Exactly solvable pieces for the spin-3/2 Heisenberg model on a modulated square lattice, J = (3/4, 1/2, 1, 1)

Spins 3/2 sit on an infinite square lattice with a periodic pattern of couplings. Its 2D cell has four sites (A1 to A4), and A2(−1,0) is A2 shifted by (−1,0) cells. Each cell's eight bonds form four symmetry classes:
class 1, J₁ = 3/4: A1–A2, A3–A4 (making dimers)
class 2, J₂ = 1/2: A1–A2(−1,0), A3–A4(1,0) (making dimers)
class 3, J₃ = 1: A1–A3(−1,−1), A2–A4(0,−1) (making dimers)
class 4, J₄ = 1: A1–A4, A2–A3 (making dimers)
H = Σ J Sᵢ·Sⱼ counts each bond once, with ħ = 1. Bound the ground-state energy per site, e.

Decimal bounds are rounded outwards (lower ones down, upper ones up). Gaps and percentages come from the printed numbers.

Let cₖ be the mean of ⟨S·S⟩ over class k. The classes have 1/2, 1/2, 1/2 and 1/2 bonds per site, so e = (3/8)c₁ + (1/4)c₂ + (1/2)c₃ + (1/2)c₄. An operator inequality on a small piece, averaged over its symmetry copies, constrains c₁, c₂, c₃ and c₄ in any state. Minimizing e under such constraints gives a lower bound. A piece's sites are numbered as listed, and a sum of spins shares its letter with its quantum number.

Single bonds allow −15/4 ≤ c₁, c₂, c₃, c₄ ≤ 9/4, so e ≥ −195/32, with the optimum c = (−15/4, −15/4, −15/4, −15/4).

Stars.
(a) On the three-arm star {A1, A2, A4, A3(−1,−1)}, K = S₂+S₃+S₄ and T = S₁+K give S₁·K = (1/2)T(T+1) − (1/2)K(K+1) − 15/8, with minimum −33/4 at (K, T) = (9/2, 3) (next −27/4 at (7/2, 2), then −21/4 at (5/2, 1)). Its bonds 1–2 (class 1), 1–4 (class 3) and 1–3 (class 4) give c₁ + c₃ + c₄ ≥ −33/4, which the last optimum's −45/4 violates.
(b) The three-arm star {A1, A4, A2(−1,0), A3(−1,−1)} has the levels of (a). Its bonds 1–3 (class 2), 1–4 (class 3) and 1–2 (class 4) give c₂ + c₃ + c₄ ≥ −33/4, which the last optimum's −45/4 violates.
(c) On the four-arm star {A1, A2, A4, A2(−1,0), A3(−1,−1)}, K = S₂+S₃+S₄+S₅ and T = S₁+K give S₁·K = (1/2)T(T+1) − (1/2)K(K+1) − 15/8, with minimum −21/2 at (K, T) = (6, 9/2) (next −9 at (5, 7/2), then −15/2 at (4, 5/2)). Its bonds 1–2 (class 1), 1–4 (class 2), 1–5 (class 3) and 1–3 (class 4) give c₁ + c₂ + c₃ + c₄ ≥ −21/2, which the last optimum's −15 violates.
By (a), (b) and (c), e = (1/4)(c₁ + c₃ + c₄) + (1/8)(c₂ + c₃ + c₄) + (1/8)(c₁ + c₂ + c₃ + c₄) ≥ −33/16 − 33/32 − 21/16 = −141/32, now at c = (−9/4, −9/4, −15/4, −9/4).

Complete multipartite pieces.
(d) On the square {A1, A3, A2, A4} (opposite corners first), K = S₁+S₂, L = S₃+S₄ and T = K+L give K·L = (1/2)T(T+1) − (1/2)L(L+1) − (1/2)K(K+1), with minimum −12 at (K, L, T) = (3, 3, 0) (next −11 at (3, 3, 1)). Its bonds 1–3, 2–4 (class 1) and 1–4, 2–3 (class 4) give 2c₁ + 2c₄ ≥ −12, which the last optimum's −9 satisfies.
They gain nothing, as c = (−9/4, −9/4, −15/4, −9/4) still satisfies all 3 inequalities kept for these pieces. The others are 2c₂ + 2c₄ ≥ −12, from equal weights on the square {A1, A3(−1,0), A4, A2(−1,0)} (opposite corners first); and c₁ + c₂ + 2c₃ ≥ −12, from equal weights on the square {A1, A4(0,−1), A2, A3(−1,−1)} (opposite corners first).

Trial states give upper bounds.
Put A2 and A4 down and A1 and A3 up, reversing with each step along the second axis. Then 2 of 2, 2 of 2, 2 of 2 and 2 of 2 bonds are antiparallel, so c = (−9/4, −9/4, −9/4, −9/4) and e ≤ −117/32 = −3.65625.
On each antiparallel bond, with i up and j down, now apply exp(−2iθ SˣᵢSʸⱼ), and write s = sin θ, u = cos θ. These gates commute, and a partner of spin S shortens a site's mean spin by u^(2S). Summing 2S over a site's partners gives m = 12. With g = uᵐ⁻¹, a gated bond's ⟨S·S⟩ is multiplied by gᵢgⱼ + s(gᵢ + gⱼ):
  c₁ = −(9/4)u²² − (9/2)su¹¹
  c₂ = −(9/4)u²² − (9/2)su¹¹
  c₃ = −(9/4)u²² − (9/2)su¹¹
  c₄ = −(9/4)u²² − (9/2)su¹¹
At s = 0.09, c ≈ (−2.4447, −2.4447, −2.4447, −2.4447) and e ≤ −3.9726.

Each row keeps the pieces above it, except in the last column. Gaps run from the exact fractions above to the −3.9726 of the gated state, relative to its magnitude.
pieces added | inequalities kept for these pieces (the strongest for each left side) | e ≥ | gap | e ≥ from these and single bonds
single bonds | 8 | −6.0938 | 53% | −6.0938
stars | 11 | −4.4063 | 11% | −4.4063
complete multipartite pieces | 3 | −4.4063 | 11% | −5.1563
The last column also rests on:
  for complete multipartite pieces, e = (3/8)c₃ + (5/32)(2c₁ + 2c₄) + (3/32)(2c₂ + 2c₄) + (1/16)(c₁ + c₂ + 2c₃) ≥ −45/32 − 15/8 − 9/8 − 3/4 = −165/32
Of the inequalities kept in all rows together, eight aren't printed above, as no bound in the table needs them.

So −4.4063 ≤ e ≤ −3.9726. The gated state leaves slack 0.9159 in (a), 0.9159 in (b) and 0.7212 in (c). Multiplied by 1/4, 1/8 and 1/8, that is 53%, 26% and 21% of the gap of 0.4337. With e ≤ −3.9726, single bonds and the lettered inequalities force c₁ ≤ −0.093; c₂ ≤ 0.235; c₃ ≤ −0.632; c₄ ≤ 0.235.

Varying J₄ alone also uses:
  c₁ + c₃ ≥ −6, from equal weights on the two-arm star {A1, A2, A3(−1,−1)}
  c₁ + c₂ + c₃ ≥ −33/4, from equal weights on the three-arm star {A1, A2, A2(−1,0), A3(−1,−1)}
The bound is then a broken line:
J₄ | optimal c | e ≥
0 to 1 | (−9/4, −9/4, −15/4, −9/4) | −105/32 − (9/8)J₄
1 to 2 | (−9/4, −9/4, −9/4, −15/4) | −81/32 − (15/8)J₄